16 s and d bosons between the U(5) and SU(3) limits: the lowest L = 8 level

In the interacting boson model of a nucleus, 16 bosons occupy one s and five d states. With n_d the number of d bosons, d̃_m = (−1)^m d_(−m) and T_k = [d† × d̃] coupled to rank k,
H = 30 n_d − Q·Q + n_d², Q = d†s + s†d̃ − (√7/2) T₂,
in units of the quadrupole strength. Bound E, the lowest energy with angular momentum L = 8.

After allowing for any numerical error, bounds are rounded outwards (lower ones down, upper ones up), and gaps come from the printed numbers. In the pair matrices, diagonal elements are rounded down, and the others away from zero.

Q is a generator of SU(3), and Q·Q = C/2 − 3L(L + 1)/8, with the Casimir C = λ² + μ² + λμ + 3λ + 3μ. So at L = 8, H = f − 0.5 C, with f = 30 n_d + n_d² + 27, and E is at least the sum of the parts' minima. This L allows the d-boson seniorities τ = 4, 5, 6, 7, 8, … with n_d = τ, τ + 2, …, and f is least at n_d = 4, τ = 4. With C ≤ 32·35 (at λ = 32, μ = 0), E ≥ 163 − 560 ≥ −397.00.

H is also a sum over 120 pairs, once one-body terms are shared among 15 partners. On the pair states (s², d²) of spin 0, (sd, d²) of spin 2 and d² of spin 4, the pair Hamiltonian, rounded so that its lowest eigenvalues can only fall, is [−0.6667, −4.4722; −4.4722, 2.2666], [−0.45, 3.7417; 3.7417, 6.5166] and 4.7666, with lowest eigenvalues ≥ −3.9067, −2.0789 and 4.7666. So E ≥ 120·(−3.9067) ≥ −468.81. Fixing ⟨L·L⟩ = 72 gives −204.04. That optimum is no state, since its unrounded moments give ⟨|d†s − s†d̃|²⟩ ≈ −204 and ⟨T₃·T₃⟩ ≈ −18.

Squares of one-body operators can't be negative, so they can be subtracted from H first, as can any multiple of L·L − 72, which vanishes in this sector. The best choice, rounded, is O₁†·O₁ + 0.771 (L·L − 72), with O₁ = −0.22 d†s + 0.32 s†d̃ + 0.06 (√7/2) T₂. The pair matrices become [−0.2364, −4.1573; −4.1573, 11.3373], [−0.47, 3.7305; 3.7305, 10.9766] and −1.5737, with lowest eigenvalues ≥ −1.575, −1.5785 and −1.5737. So E ≥ 120·(−1.5785) ≥ −189.42. Unrounded, the bound is −189.15. Reoptimized, it falls to −192.80 without the squares of rank 2, while any other one kind can be left out to these digits.

The lowest L = 8 states of the three symmetry limits, and diagonalization (602 states), give upper bounds. The relaxations' moments are uncertified.
source | bound on E | ⟨n_d⟩ | ⟨n_d²⟩ | ⟨Q·Q⟩
U(5) vibrator | ≤ −36.99 | 4.00 | 16.00 | 173.00
O(6) γ-soft rotor | ≤ −37.36 | 7.88 | 65.74 | 339.58
SU(3) rotor | ≤ −93.62 | 10.71 | 118.09 | 533.00
diagonalization | ≤ −184.51 | 7.11 | 53.56 | 451.25
with squares (30 ms) | ≥ −189.15 | 6.36 | 54.68 | 434.50
pairs and L·L (20 ms) | ≥ −204.04 | 4.15 | 66.38 | 394.87
So −189.15 ≤ E ≤ −184.51, with the lower bound from the unrounded squares, which aren't printed. Relative to the quadrupole energy 451.25, the gaps are 47% for the separate Casimirs, 4.3% for pairs with ⟨L·L⟩ fixed and 1.0% with squares. Those last two fix only the mean of L·L, and mixing 3/44 of the true L = 32 level into the L = 0 one meets that at the energy (3/44)·572.00 + (41/44)·(−242.66) ≈ −187.12, which no positivity condition could exclude.

Two lower bounds and the upper bound, for even L up to 8:
L | Casimirs | with squares | E ≤
0 | −560.00 | −244.65 | −242.66
2 | −526.75 | −240.02 | −237.75
4 | −488.50 | −229.24 | −226.37
6 | −445.25 | −212.28 | −208.58
8 | −397.00 | −189.15 | −184.51
E(2) − E(0) lies between 2.64 and 6.90, and the ratio [E(4) − E(0)]/[E(2) − E(0)] between 2.23 and 6.18, which excludes a harmonic vibrator's 2.